Stretching zero-point energy of dimethylgermane

Consider the 8 bonds to hydrogen of dimethylgermane (SMILES [CH3][GeH2][CH3]), leaving out all other motion: 1, 2, 3 and 4 are C–H (1.101 Å, a = 1.94 Å⁻¹); 5 and 6 are C–H (1.101 Å, a = 1.93 Å⁻¹); 7 and 8 are Ge–H (1.549 Å, a = 1.45 Å⁻¹). With Δrᵢ a bond's extension and aᵢ its Morse parameter, let xᵢ = aᵢΔrᵢ ∈ ℝ, pᵢ = −i∂/∂xᵢ and yᵢ = 1 − exp(−xᵢ). Wilson's kinetic matrix and B3LYP/def2-SVP force constants, rounded and without couplings under 0.4%, give symmetric matrices g and f. In cm⁻¹, H = p·gp + y·fy, with

p·gp = 68.2(p₁² + p₂² + p₃² + p₄²) + 67.5(p₅² + p₆²) + 35.6(p₇² + p₈²) − 3.3(p₁p₂ + p₁p₅ + p₂p₅ + p₃p₄ + p₃p₆ + p₄p₆) − 0.29p₇p₈,
y·fy = 35600(y₁² + y₂² + y₃² + y₄²) + 36100(y₅² + y₆²) + 31000(y₇² + y₈²) + 270y₇y₈.

Bound its lowest eigenvalue E. All claims are about this model, not about experiment.

Bounds, including any figure marked "at least", are rounded outwards (lower ones down, upper ones up); within lower bounds, ε and d·η/2 are rounded up, and the bonds' energies down. The percentages below come from the printed numbers.

Uncoupled, each bond would be a Morse oscillator with energy √(gᵢᵢfᵢᵢ) − gᵢᵢ/4, in all 4·1541.128 + 2·1544.134 + 2·1041.624 = 11336.028. Since |2gᵢⱼpᵢpⱼ| ≤ ε(gᵢᵢpᵢ² + gⱼⱼpⱼ²) for ε = |gᵢⱼ|/√(gᵢᵢgⱼⱼ), and likewise for f, paying for the cross terms leaves the shares (0.95, 0.95, 0.95, 0.95, 0.95, 0.95, 0.995, 0.995) of the gᵢᵢ and (1, 1, 1, 1, 1, 1, 0.995, 0.995) of the fᵢᵢ. So E ≥ 4·1502.52 + 2·1505.45 + 2·1036.41 = 11093.8, and with one quantum in bond 7 the next level is at least 13113.5.

Completing a square with any vector field F(x) gives p·gp ≥ div F − F·g⁻¹F. Take F = N(y − η) for a matrix N with diagonal d, so that div F = Σdᵢ(1 − yᵢ), and put η = f⁻¹d/2. What remains is a quadratic form, and

E ≥ tr N − d·η/2 whenever f − Nᵀg⁻¹N ⪰ 0.

For N = diag(1519.9, 1519.9, 1519.9, 1519.9, 1522.6, 1522.6, 1050.3, 1050.3) that matrix has the pivots 1690, 1270, 1690, 1270, 0.0439, 0.0439, 12.7, 6.60, and E ≥ 11225.4 − 114.72. The choice N = √(gf) makes the matrix vanish. Its trace is half the sum of the harmonic frequencies 2100.7, 2101.3, 3041.5, 3041.5, 3153.8, 3153.8, 3158.0, 3158.0, which before their rounding is at least 11454.365. It has d = (1557.95, 1557.95, 1557.95, 1557.95, 1560.78, 1560.78, 1050.51, 1050.51) and η = (0.0219, 0.0219, 0.0219, 0.0219, 0.0216, 0.0216, 0.0169, 0.0169), whose unrounded values give d·η/2 ≤ 119.643.

From above, take the product of exp(−bᵢ(1 − mᵢ)xᵢ + bᵢyᵢ), with b = (22.85, 22.85, 22.85, 22.85, 23.13, 23.13, 29.51, 29.51) and means ⟨y⟩ = m = (0.0219, 0.0219, 0.0219, 0.0219, 0.0216, 0.0216, 0.0169, 0.0169). Its energy is 5608.84 (kinetic) + 5607.50 (variances) + 119.77 (m·fm). Ritz's method multiplies it by polynomials in y. Each distance below is to the best opposite bound, 11334.733308 or 11334.733310, relative to the anharmonic correction 119.643.

method | bound | distance | time
N diagonal | ≥ 11110.68 | 187% | 40 ms
N on bonds that meet (22 entries) | ≥ 11334.722 | 0.0095% | 20 ms
N full (64 entries) | ≥ 11334.722 | 0.0095% | 20 ms
degree 0 (1 function) | ≤ 11336.2 | 1.2% | 50 ms
degree 2 (45 functions) | ≤ 11334.754 | 0.017% | 50 ms
degree 4 (495 functions) | ≤ 11334.733343 | 2.9×10⁻⁵% | 80 ms
degree 6 (3003 functions) | ≤ 11334.733310 | 1.7×10⁻⁶% | 300 ms

Temple's inequality, with the variance 0.002075 at degree 6 and the next level's bound 13113.5, gives E ≥ 11334.733308. That beats the full N. So 11334.733308 ≤ E ≤ 11334.733310 for dimethylgermane, and the uncoupled value is too high by at least 1.2.

Forcing some entries of N to zero, and maximizing its trace again, shows what the 5 kinds of pair with the largest |NᵢⱼNⱼᵢ| are worth; the loss is the fall in the lower bound. Couplings are relative to the geometric mean of the diagonal, and the correlation of the y's is the Ritz state's.

pairs | bonds | in g | in f | correlation | loss
(1,5) (2,5) (3,6) (4,6) | C–H, C–H | −0.024 | 0 | −0.012 | 110
(1,2) (3,4) | C–H, C–H | −0.024 | 0 | −0.012 | 74
(7,8) | Ge–H, Ge–H | −0.004 | 0.004 | −0.004 | 0.29
(1,3) (2,4) | C–H, C–H | 0 | 0 | 0.000 | <0.3
(1,4) (2,3) | C–H, C–H | 0 | 0 | 0.000 | <0.3

For other masses, recalculate the full N, and the Ritz value at degree 6 with b and m adapted to the new g. A deuteron on bond 1 makes g₁₁ = 36.75 and 10927.952 ≤ E ≤ 10927.964. A deuteron on bond 5 makes g₅₅ = 36.37 and 10927.073 ≤ E ≤ 10927.085. A deuteron on bond 7 makes g₇₇ = 18.03 and 11036.182 ≤ E ≤ 11036.193. In this model deuterium therefore prefers bond 5 (C–H), by at least 0.86 cm⁻¹.

Gaps and ratios use the printed bounds unless stated. Intermediate decimals and uncertified values are each rounded from full precision. The final lower bound is from Temple's inequality.